Casimir bounds for Fe₆ as a face-sharing double cubane

All 6 sites are Fe³⁺ (s = 5/2). H = Σ J Sᵢ·Sⱼ over 11 bonds (model values, cm⁻¹):
J = 20 on 1–2, 1–3, 1–4, 1–5, 1–6, 2–3, 2–4, 2–5, 2–6, 3–4, 5–6
Bound E₀, the lowest of its 46,656 energies, by splitting H into solvable pieces.

Bounds are rounded outwards (lower ones down, upper ones up). Gaps, the slack and its shares come from the printed numbers.

If H is a sum of pieces, E₀ is at least the sum of their lowest eigenvalues. S(A) sums the spins on the sites A, so S(A)² = Σ s(s+1) + 2Σ Sᵢ·Sⱼ. Two such spins of sizes a and b, coupled to c (written a ⊗ b → c), have S(A)·S(B) = [c(c+1) − a(a+1) − b(b+1)]/2. Images are under the 16 symmetries generated by (5 6), (3 4), (3 5)(4 6) and (1 2).

Minimizing each bond, E₀ ≥ −11×20×(5/2)×(5/2 + 1) = −1925. That would need S₁·S(2…6) = −5×8.75 = −43.75, below its minimum −33.75.

A star is a site with some of its neighbours. A linear program shares the couplings among stars:
  10 S₁·S(2…6) ≥ −10×(5/2)×(25/2 + 1) = −337.5; likewise S₂·S(1,3,4,5,6)
  10 S₃·S(1,2,4) ≥ −10×(5/2)×(15/2 + 1) = −212.5; likewise S₄·S(1,2,3), S₅·S(1,2,6) and S₆·S(1,2,5)
Pairs in several pieces get their full J: 2×10 = 20 on 1–2, 1–3, 3–4 (and pairs equivalent by symmetry). So E₀ ≥ −2×337.5 − 4×212.5 = −1525. No weights do better: ⟨Sᵢ·Sⱼ⟩ = −6.25 on 1–2; −6.875 on 1–3, 1–4, 1–5, 1–6, 2–3, 2–4, 2–5, 2–6; −7.5 on 3–4, 5–6 obeys all such inequalities at this energy. But it makes S(1,2,3,4)² = 35 + 2×(−6.25 − 4×6.875 − 7.5) = −47.5, below its minimum 0.

Adding triangles and tetrahedra:
  10 S(1,2,3,4)² ≥ 0; likewise S(1,2,5,6)²
  −20 S₁·S₂ ≥ −20×(5/2)×(5/2) = −125
Pairs in several pieces get their full J: 2×20 − 20 = 20 on 1–2 (and pairs equivalent by symmetry). Subtract the squares' s(s+1) terms, 80×8.75 = 700. So E₀ ≥ −125 − 700 = −825. Bicliques such as S(1,2)·S(3,4,5,6) gain nothing.

S(A)², S(B)² and S(A)·S(B) commute, so mixed pieces are solvable too, bonded or not:
  20 S(1,2)·S(3,4,5,6) + 10 S(1,2)² + 5.45 S(3,4,5,6)² is least at 5 ⊗ 9 → 4: 20×(−50) + 10×30 + 5.45×90 = −209.5
  −10.9 S(3,4)·S(5,6) + 4.55 S(3,4)² + 4.55 S(5,6)² is least at 0 ⊗ 0 → 0: −10.9×0 + 4.55×0 + 4.55×0 = 0
Pairs in several pieces get their full J: 10.9 + 9.1 = 20 on 3–4; 10.9 − 10.9 = 0 on 3–5. Subtract the squares' s(s+1) terms, 60×8.75 = 525. So E₀ ≥ −209.5 − 525 = −734.5.

Any state's mean energy bounds E₀ from above. A collinear state with 3, 4, 5, 6 down frustrates 1–2, 3–4, 5–6 and gives −8×125 + 3×125 = −625. In a coupled state Sᵢ acts as gᵢS(A) (projection theorem), with g = 1 at first. Joining A to B adds the energy K times the product S(A)·S(B), where K = Σ J gᵢgⱼ over the bonds between them:
  Align S(1,2) to 5: g = 1/2, inner bonds 20×6.25 = 125.
  Align S(3,4,5,6) to 10: g = 1/4, inner bonds 2×20×6.25 = 250.
  S(1,2) with S(3,4,5,6), 5 ⊗ 10 → 5: product (30 − 30 − 110)/2 = −55, K = 8×20×(1/4)×(1/2) = 20, energy −1100.
So E₀ ≤ 125 + 250 − 1100 = −725, with S = 5.

method | certified E₀ | relative gap to −725.00
11 bonds | ≥ −1925.00 | 166%
+ 68 stars | ≥ −1525.00 | 110%
+ 10 triangles and tetrahedra | ≥ −825.00 | 14%
+ 15 bicliques | ≥ −825.00 | 14%
2 pieces as above | ≥ −734.50 | 1.3%
best mixed pieces found (<0.1 s) | ≥ −734.10 | 1.3%
SDP, ⟨O†O⟩ ≥ 0 for O linear in the spins (4 moments, <0.1 s) | ≥ −875.01 | 21%
SDP, O quadratic (24 moments, <0.1 s) | ≥ −732.02 | 0.97%
collinear | ≤ −625.00 | 14%
coupled | ≤ −725.00 | 0
diagonalization (blocks ≤ 609, 0.3 s) | −725.001 to −724.999 | <0.001%

Uncertified ⟨Sᵢ·Sⱼ⟩, averaged over images, in one of the degenerate ground states (coupled state in brackets): 6.25 (6.25) on 1–2, −5.62 (−6.88) on 1–3, 1.25 (6.25) on 3–4. The last split's slack, −725 + 734.5 = 9.5, divides among its pieces by how far their means in that state (from unrounded correlations) exceed their minima:
piece | mean | minimum | share with images
−10.9 S(3,4)·S(5,6) + 4.55 S(3,4)² + 4.55 S(5,6)² | 7.6 | 0 | 80%
20 S(1,2)·S(3,4,5,6) + 10 S(1,2)² + 5.45 S(3,4,5,6)² | −207.6 | −209.5 | 20%